Which solvable potential comes closest to a stretched-exponential well?

In the continuum in three dimensions, H = −∇² + V(r) (ħ = 1, mass ½), with V(r) = −25e^(−√r). With n radial nodes, bound the levels (n = 0, ℓ = 0), (n = 1, ℓ = 0), (n = 0, ℓ = 2) and (n = 1, ℓ = 1) by pointwise comparison with solvable potentials. Errors, in brackets, are relative to the binding energy.

Bounds are rounded outwards (lower ones down, upper ones up). Errors and the gap come from the printed numbers.

Let U be V plus the centrifugal term. If U − W ≥ c everywhere, min–max puts each level above c plus W's level, and U − W ≤ c puts it below. Each c is proved in interval arithmetic, for rounded parameters. Only some of the forms tried are listed. On each side the last is the best, leaving aside any that barely improves on a simpler one. Errors are measured from the middle of the node count's interval.

For n = 0, ℓ = 0, U = −25e^(−√r), and a validated node count gives −7.858 < E < −7.857.
- The Coulomb form, W = s(s − 1)/r² − b/r, has the level −b²/(2n + 2s)². With s = 1 and b = 2.99: W = −2.99/r and U − W ≥ −6.565, tightest at r ≈ 0.66. Adding −(2.99/2)² ≈ −2.23503 gives E ≥ −8.81 (12%).
- The Pöschl–Teller form, W = α²s(s − 1)/sinh²(αr) − α²b(b + 1) sech²(αr), has the level −α²(b − s − 2n)² if b > s + 2n. With α = 1.2, s = 0.9 and b = 1.85: W = −0.1296/sinh²(1.2r) − 7.5924 sech²(1.2r) and U − W ≥ −6.831, tightest at r ≈ 0.27 and 1.1. Adding −(1.2·0.95)² ≈ −1.300 gives E ≥ −8.14 (3.6%).
- From below, the search found no gain from moving s away from 1 in the Coulomb form.
- The oscillator form, W = s(s − 1)/r² + b²r², has the level b(4n + 2s + 1). With s = 1 and b = 1.54: W = 2.3716r² and U − W ≤ −11.567, tightest at r ≈ 0.99. Adding 1.54·3 ≈ 4.620 gives E ≤ −6.94 (12%).
- Pöschl–Teller, with α = 0.57, s = 1 and b = 5.72: W = −12.48863616 sech²(0.57r) and U − W ≤ 0.023, tightest at r ≈ 0.88 and ∞. Adding −(0.57·4.72)² ≈ −7.238 gives E ≤ −7.21 (8.2%).
- The trigonometric Rosen–Morse form, W = s(s − 1)α²/sin²(αr) − bα cot(αr), has the level −b²/(2n + 2s)² + α²(n + s)² inside a wall at π/α. With α = 0.99, s = 1.3 and b = 3.56: W = 0.382239/sin²(0.99r) − 3.5244 cot(0.99r) and U − W ≤ −7.38, tightest at r ≈ 0.33 and 1.3. Adding 1.287² − (3.56/2.6)² ≈ −0.218 gives E ≤ −7.59 (3.4%).
- From above, the search found no gain from moving s away from 1 in the oscillator form.
The gap is 7.0%. This is how far the two best curves lie from U:
r | 0.22 | 0.47 | 0.87 | 1.4 | 2.1
probability inside r | 2% | 15% | 50% | 85% | 98%
Pöschl–Teller, below | 0.095 | 0.213 | 0.057 | 0.178 | 1.159
trigonometric Rosen–Morse, above | 0.521 | 0.094 | 0.095 | 0.014 | 0.953

For n = 1, ℓ = 0, U = −25e^(−√r), and a validated node count gives −4.326 < E < −4.325.
- Coulomb, with s = 1 and b = 6.01: W = −6.01/r and U − W ≥ −3.372, tightest at r ≈ 1.3. Adding −(6.01/4)² ≈ −2.258 gives E ≥ −5.63 (30%).
- Pöschl–Teller, with α = 0.68, s = 0.84 and b = 4.04: W = −0.06214656/sinh²(0.68r) − 9.41520384 sech²(0.68r) and U − W ≥ −3.965, tightest at r ≈ 0.29 and 2.4. Adding −(0.68·1.2)² ≈ −0.666 gives E ≥ −4.64 (7.3%).
- Kratzer, with s = 3.08 and b = 16: W = 6.4064/r² − 16/r and U − W ≤ 0.527, tightest at r ≈ 1.2 and 15. Adding −(16/8.16)² ≈ −3.845 gives E ≤ −3.31 (23%).
- Pöschl–Teller, with α = 0.31, s = 1 and b = 9.05: W = −8.74053525 sech²(0.31r) and U − W ≤ 0.01, tightest at r ≈ 2.1 and ∞. Adding −(0.31·6.05)² ≈ −3.518 gives E ≤ −3.50 (19%).
- Trigonometric Rosen–Morse, with α = 0.51, s = 1.53 and b = 5.65: W = 0.21091509/sin²(0.51r) − 2.8815 cot(0.51r) and U − W ≤ −4.487, tightest at r ≈ 0.40 and 2.7. Adding 1.2903² − (5.65/5.06)² ≈ 0.418 gives E ≤ −4.06 (6.1%).

For n = 0, ℓ = 2, U = −25e^(−√r) + 6/r², and a validated node count gives −3.5970 < E < −3.5969.
- Coulomb, with s = 3 and b = 8.78: W = 6/r² − 8.78/r and U − W ≥ −1.69, tightest at r ≈ 2.1. Adding −(8.78/6)² ≈ −2.141 gives E ≥ −3.84 (6.8%).
- Pöschl–Teller, with α = 0.4, s = 2.5 and b = 5.26: W = 0.6/sinh²(0.4r) − 5.268416 sech²(0.4r) and U − W ≥ −2.4134, tightest at r ≈ 1.4 and 2.9. Adding −(0.4·2.76)² ≈ −1.2188 gives E ≥ −3.633 (1.0%).
- Pöschl–Teller, with α = 0.29, s = 3 and b = 9.32: W = 0.5046/sinh²(0.29r) − 8.08893984 sech²(0.29r) and U − W ≤ 0.008, tightest at r ≈ 2.3 and ∞. Adding −(0.29·6.32)² ≈ −3.359 gives E ≤ −3.35 (6.9%).
- Kratzer, with s = 4.46 and b = 18.2: W = 15.4316/r² − 18.2/r and U − W ≤ 0.67, tightest at r ≈ 1.9 and 11. Adding −(18.2/8.92)² ≈ −4.163 gives E ≤ −3.49 (3.0%).
- Trigonometric Rosen–Morse, with α = 0.26, s = 3.68 and b = 11.3: W = 0.66669824/sin²(0.26r) − 2.938 cot(0.26r) and U − W ≤ −2.1343, tightest at r ≈ 2.9. Adding 0.9568² − (11.3/7.36)² ≈ −1.4418 gives E ≤ −3.576 (0.58%).

For n = 1, ℓ = 1, U = −25e^(−√r) + 2/r², and a validated node count gives −3.1132 < E < −3.1131.
- Coulomb, with s = 2 and b = 8.8: W = 2/r² − 8.8/r and U − W ≥ −1.68, tightest at r ≈ 2.1. Adding −(8.8/6)² ≈ −2.151 gives E ≥ −3.84 (23%).
- Pöschl–Teller, with α = 0.43, s = 1.61 and b = 5.59: W = 0.18159029/sinh²(0.43r) − 6.81136469 sech²(0.43r) and U − W ≥ −2.508, tightest at r ≈ 0.80 and 3.4. Adding −(0.43·1.98)² ≈ −0.725 gives E ≥ −3.24 (4.1%).
- Pöschl–Teller, with α = 0.25, s = 2 and b = 10.4: W = 0.125/sinh²(0.25r) − 7.41 sech²(0.25r) and U − W ≤ 0.052, tightest at r ≈ 2.8 and ∞. Adding −(0.25·6.4)² ≈ −2.560 gives E ≤ −2.50 (20%).
- Kratzer, with s = 3.76 and b = 17.5: W = 10.3776/r² − 17.5/r and U − W ≤ 0.618, tightest at r ≈ 1.6 and 12. Adding −(17.5/9.52)² ≈ −3.379 gives E ≤ −2.76 (11%).
- Trigonometric Rosen–Morse, with α = 0.28, s = 2.7 and b = 9.77: W = 0.359856/sin²(0.28r) − 2.7356 cot(0.28r) and U − W ≤ −2.3717, tightest at r ≈ 0.86 and 3.7. Adding 1.036² − (9.77/7.4)² ≈ −0.6698 gives E ≤ −3.041 (2.3%).

By these comparisons, the step from (n = 1, ℓ = 0) up to (n = 0, ℓ = 2) is between 0.42 and 1.07, which proves their order.